Relaxation rate of a birth–death process with pairwise autocatalysis

A count n = 0, 1, 2, … rises by one at rate b(n) = 16 + 2n + 0.2n(n − 1) (inflow + division + pairwise autocatalysis) and falls by one at rate d(n) = 2n(n + 2) + 6n/(n² + 4) (recombination with an excess partner + substrate-inhibited removal). Bound the generator's gap Δ, with no cut-off on n.

Bounds are rounded outwards (lower ones down, upper ones up), and the constant B in Hardy's inequality is rounded up. Percentages come from the printed bounds.

For any observable f, the differences f(n+1) − f(n) decay under a tridiagonal matrix whose row n is −d(n), a(n) = b(n) + d(n+1), −b(n+1). Constants drop out, so its lowest level is Δ. A positive trial vector with successive ratios v(n) gives Chen's Barta-type bound Δ ≥ inf κ(n), κ = a(n) − d(n)/v(n−1) − b(n+1)v(n).
With v = 1, κ = (18n⁵ + 56n⁴ + 202n³ + 294n² + 490n + 520)/[5(n² + 2n + 5)(n² + 4)], and runs 5.2, 7.9, 11.1, 190/13, 18.2, 21.9, …. Its least value is at n = 0, so Δ ≥ 26/5.

From π(n+1)/π(n) = b(n)/d(n+1), the equilibrium π runs 0.124, 0.276, 0.283, 0.184, 0.087, 0.032, 0.010, 0.0027, …, with median 2. Hardy's inequality gives Δ ≥ 1/(4B), where B is the largest product of a tail's probability and the resistance Σ1/(πb) between it and the median. From the unrounded π, the largest on each side are 0.124 × 0.706 for n ≤ 0 and 0.317 × 0.173 for n ≥ 3. So Δ ≥ 1/(4 × 0.0876) ≥ 2.85.

To force κ ≥ x, take p(n) = b(n+1)v(n) from the pivots p(n) = a(n) − x − b(n)d(n)/p(n−1). Long values of b, d and a are shown to five digits, but used unrounded:
n | b | d | a | p at x = 10.3, rounded down | at 10.5, up
0 | 16 | 0 | 23.2 | 12.9 | 12.7
1 | 18 | 7.2 | 35.5 | 15.1 | 14.8
2 | 20.4 | 17.5 | 3366/65 | 17.8 | 17.2
3 | 23.2 | 408/13 | 72.4 | 21.1 | 19.6
4 | 26.4 | 49.2 | 97.434 | 25.5 | 20.7
5 | 30 | 2060/29 | 126.9 | 33 | 13.5
6 | 34 | 96.9 | 8522/53 | 50.6 | −93.7
7 | 38.4 | 6720/53 | 16924/85 | – | –
As p(6) ≥ b(7), continue with v = 1. Then κ(7 + j) − 10.3 ≥ (36j⁵ + 1269j⁴ + 18090j³ + 129945j² + 469044j + 678036)/[10(j² + 14j + 53)(j² + 16j + 68)] ≥ 0, so Δ ≥ 10.3. The pivot −93.7 shows that a finite block has a level at or below 10.5, so Δ ≤ 10.5.

The same two tests, with x optimized:
pivots kept | tail v | Δ ≥ | Δ ≤ | width over the best upper bound | seconds
2 | 1 | 7.06 | 16.5 | 91% | 0.2
3 | 1 | 8.66 | 13.3 | 45% | 0.2
5 | 1 | 10.16 | 10.87 | 6.8% | 0.2
6 | 1 | 10.330 | 10.55 | 2.1% | 0.2
8 | 1 | 10.3859 | 10.401 | 0.15% | 0.2
9 | 1 | 10.3882 | 10.3915 | 0.032% | 0.2
11 | 1 | 10.3888 | 10.3890 | 0.0019% | 0.2

So 10.3888 ≤ Δ ≤ 10.3890, a width of 0.0019% of the upper bound. Hardy reaches 27% of that bound, and v = 1 reaches 50%. The test function n has ⟨b⟩/Var n ≈ 20.7/1.85, about 1.08 times that bound (uncertified).